Magnetization steps of spins 1 on a six-armed star

All 7 sites have spin s = 1. H = Σ J Sᵢ·Sⱼ over 6 bonds:
J = 1 on 1–2, 1–3, 1–4, 1–5, 1–6, 1–7
Bound the lowest energy E(S) of each total spin. With M the total Sᶻ, which M are provably the ground state's in H − hM?

Bounds on E(S) are rounded outwards (lower ones down, upper ones up). Gaps, steps and percentages come from the printed numbers.

The polarized state has E(7) = 6×1 = 6. A magnon Σ uᵢS⁻ᵢ lowers this by ε if εuᵢ = Σⱼ J sⱼ(uᵢ − uⱼ). Here Σⱼ J sⱼ is 6 on {1} and 1 on {2…7}, which leads to ε(ε − 1)⁵(ε − 7) = 0. The largest ε is 7. With each spin split into 2s spins 1/2, magnons are bosons whose hard cores and SᶻSᶻ repulsion (J > 0) only raise the energy, so E(7 − k) ≥ 6 − 7k, and ε is the saturation field. A mode with this ε has u = 6 on {1} and −1 on {2…7}.

For S = 6, split H − 6M into solvable pieces, whose minima add up to a lower bound. S(A) sums the spins on the sites A, and a ⊗ b → c gives the sizes of two spins and of their sum. M′ is a piece's own M:
  S₁·S(2…7) − 6M′ is least at 1 ⊗ 6 → 5: −7 − 6×5 = −37
The pieces' fields total 6 on every site. The sum is −37, so at M = S, E(S) ≥ −37 + 6S.

A moment bound minimizes ⟨H⟩ requiring only ⟨O†O⟩ ≥ 0 for spin polynomials O of a given degree (at degree 3, scalars and vectors on connected sites), and that S² acts as S(S+1) in the moments used. From degree 2 it also uses two facts about a sector's lowest state: ⟨[H, Sᵢ·Sⱼ×Sₖ]⟩ = 0, and ⟨[O, [H, O]]⟩ ≥ 0 for O = Σ c Sᵢ·Sⱼ. At S = 6 the sizes are 2 (<0.1 s), 9 (<0.1 s) and 13 (<0.1 s) moments. Certified bounds on E(S), with the pieces retuned for each S:
S | multiplets | magnons ≥ | pieces ≥ | degree 1 ≥ | degree 2 ≥ | degree 3 ≥ | trial ≤
6 | 6 | −1.000 | −1.000 | −11.166 | −1.001 | −1.001 | −1.000
5 | 21 | −8.000 | −7.000 | −9.746 | −7.001 | −7.001 | −6.999
4 | 49 | −15.000 | −7.000 | −8.325 | −6.001 | −6.001 | −5.999
3 | 84 | −22.000 | −7.000 | −6.899 | −5.001 | −5.001 | −4.999
2 | 105 | −29.000 | −7.000 | −5.465 | −4.001 | −4.001 | −3.999
1 | 91 | −36.000 | −7.000 | −4.001 | −3.001 | −3.001 | −2.999
0 | 36 | −43.000 | −7.000 | −2.001 | −2.001 | −2.001 | −1.999

Relative to the spectrum's width, about 6 + 6.999 = 12.999, the worst gaps to the trial energies are 315% for magnons (at S = 0), 38% for pieces (at S = 0), 78% for degree 1 (at S = 6), mere rounding for degree 2 and mere rounding for degree 3.

M = S is lowest wherever its trial energy − hS is below the lower bound − hS′ of every other spin S′. That proves these steps below saturation:
  M = 5 between h = 0 and −1 + 6.999 = 5.999
  M = 6 between h = −1 + 7 = 6 and 6 + 1 = 7
The widest of these, at 5/7 of the full M, spans 86% of the saturation field. With the upper and lower bounds swapped, the same test shows that S = 0, 1, 2, 3 and 4 are never lowest at any h ≥ 0. The graph is bipartite, so Lieb–Mattis gives S = 5 at h = 0 without any numerics.